Seven spin-½ electrons on Haldane's sphere at 2l = 7 with gate-screened repulsion, total spin 5/2

N = 7 spin-½ electrons share the 8 orbitals of one Landau level on a sphere, a finite shell with l = 7/2. That is one flux quantum above the value 2l = N − 1 of the ferromagnetic ν = 1 state. With n_m the number of pairs of angular momentum 2l − m (spin triplets for odd m, singlets otherwise), and Haldane's pseudopotentials V_m as coefficients,
H = 0.7691 n₀ + 0.2992 n₁ + 0.1942 n₂ + 0.1481 n₃ + 0.1233 n₄ + 0.1091 n₅ + 0.101 n₆ + 0.0974 n₇.
These are the rounded values for 1/r − 1/√(r² + 16) (in units of e²/εℓ) in the n = 0 Landau level, with r the chord in magnetic lengths ℓ and radius √(7/2). There is no neutralizing background. Bound the lowest energy E with total spin S = 5/2.

Bounds are rounded outwards (lower ones down, upper ones up), and the certificate's constant down. Gaps come from the printed numbers.

The 8 numbers n_m ≥ 0 sum to 21, of which S(S + 1)/2 + 3N(N − 2)/8 = 35/2 are triplets. Spread evenly over the pair states they give 5.109, the mean energy of all 216 states with S = S_z = 5/2. The best S = 5/2 vector in 22 occupation states (9 ms) gives E ≤ 4.327. Gaps to the upper bound are given as shares of the 0.782 gained below that mean.

Minimizing ⟨H⟩ over mean n_m, under conditions that every state obeys, bounds E from below. The rank-k density multipole has the square G_k = 7 + 2 Σ R_k(m) n_m ≥ 0, where the 6j symbol in R_k(m) = 8(−1)^m{7/2 7/2 7−m; 7/2 7/2 k} makes it a polynomial in x = (7 − m)(8 − m)/31.5 − 1: R₁ = x, R₂ = (63 x² + 2 x − 21)/40. The spin density gives G′_k = 21 + 2 (Σ_triplet − 3 Σ_singlet) R_k n_m ≥ 0.
With G₁ alone, the minimum 3.932 has n₁ = 4.375, n₂ = 3.5 and n₃ = 13.125, where R₁ ≈ 0.333, −0.048, −0.365 and G₁ = 0.
With G₁ and G₂ alone, the minimum 4.203 has n₁ = 635/88, n₂ = 3.5, n₃ = 315/44 and n₇ = 3.125, where R₂ ≈ −0.333, −0.524, −0.333, 1.000 and G₁ = G₂ = 0.
With G₁, …, G₃ alone, the minimum 4.207 has n₁ ≈ 7.30, n₂ = 3.5, n₃ ≈ 6.72, n₅ = 85/96 and n₇ = 83/32, where R₃ ≈ −0.515, −0.013, 0.437, −0.048, −1.000 and G₁ = G₂ = G₃ = 0.
With G₁, …, G₅ alone, the minimum 4.212 has n₁ ≈ 7.38, n₂ = 3.5, n₃ ≈ 6.26, n₅ ≈ 1.83 and n₇ ≈ 2.03, where R₅ ≈ −0.124, 0.363, −0.446, 0.524, −1.000 and G₁ = G₂ = G₅ = 0.
Each row gives the bound, and the multipole that its minimum violates most (relative to its constant term), both from unrounded n_m.
conditions | E ≥ | gap | worst multipole | time
G_k, k ≤ 1 | 3.932 | 51% | G₂ = −8.3 | <1 ms
G_k, k ≤ 2 | 4.203 | 16% | G₅ = −4.9 | <1 ms
G_k, k ≤ 3 | 4.207 | 15% | G₅ = −2.5 | <1 ms
G_k, k ≤ 4 | 4.207 | 15% | G₅ = −2.5 | 1 ms
G_k, k ≤ 5 | 4.212 | 15% | all ≥ 0 | 1 ms
all G_k, G′_k | 4.212 | 15% | all ≥ 0 | 2 ms
Onsager's choice, subtracting the potential's own multipole expansion, gives 3.998 (gap 42%).

A rounded certificate for the full linear program subtracts
0.1073 G₁ + 0.0329 G₂ + 0.0019 G₅ + 0.0126 (triplets − 35/2)
from H, leaving the constant −0.77420 and pair energies ≥ 0.23740. So E ≥ 21·0.23740 − 0.77420 ≥ 4.211. The best trial state's excess of 0.116 over that sits, by unrounded values, in G₁ (52%), G₂ (18%), n₄ (17%), n₆ (6%) and G₅ (5%), with the other 2% in smaller terms. The unrounded certificate, which isn't printed, proves the stronger 4.212.

For cubic O, O†O + OO† has no three-body part, so it constrains the n_m too. Its positivity for O = a†a†a† (T1: 16 blocks up to 3×3, 30 ms) gives 4.239 (gap 11%). Adding O = a†a†a (T2: 21 blocks up to 8×8, 80 ms) gives 4.249 (gap 10%). In all, 4.249 ≤ E ≤ 4.327, with the lower bound from the run with T2, whose own certificate isn't printed.

The mean n_m at each optimum, and the structure factor from all the unrounded n_m (uncertified):
m | x | spread evenly | linear program | + T1, T2 | best trial
0 | 0.78 | 1.46 | 0 | 0.00 | 0.003
1 | 0.33 | 8.13 | 7.38 | 8.14 | 8.83
2 | −0.05 | 1.07 | 3.50 | 2.21 | 1.68
3 | −0.37 | 5.63 | 6.26 | 5.67 | 5.27
4 | −0.62 | 0.68 | 0 | 0.91 | 1.26
5 | −0.81 | 3.13 | 1.83 | 2.99 | 2.84
6 | −0.94 | 0.29 | 0 | 0.38 | 0.56
7 | −1.00 | 0.63 | 2.03 | 0.70 | 0.56
G_k/7 for k = 1, …, 7, linear program: 0, 0, 0.08, 1.35, 0, 0.88, 0.06.
+ T1, T2: 0.00, 0.05, 0.30, 0.53, 0.46, 0.49, 0.43.
Best trial: 0.08, 0.09, 0.20, 0.33, 0.44, 0.51, 0.56.

The same conditions, spin by spin:
S | E ≥ | E ≤
1/2 | 4.256 | 4.271
3/2 | 4.251 | 4.290
5/2 | 4.249 | 4.327
7/2 | 4.278 | 4.400
The ground state must have S = 1/2, 3/2 or 5/2. A Zeeman term −B S_z forces S = 7/2 when B > 0.151, and can't when 0 ≤ B < 0.002.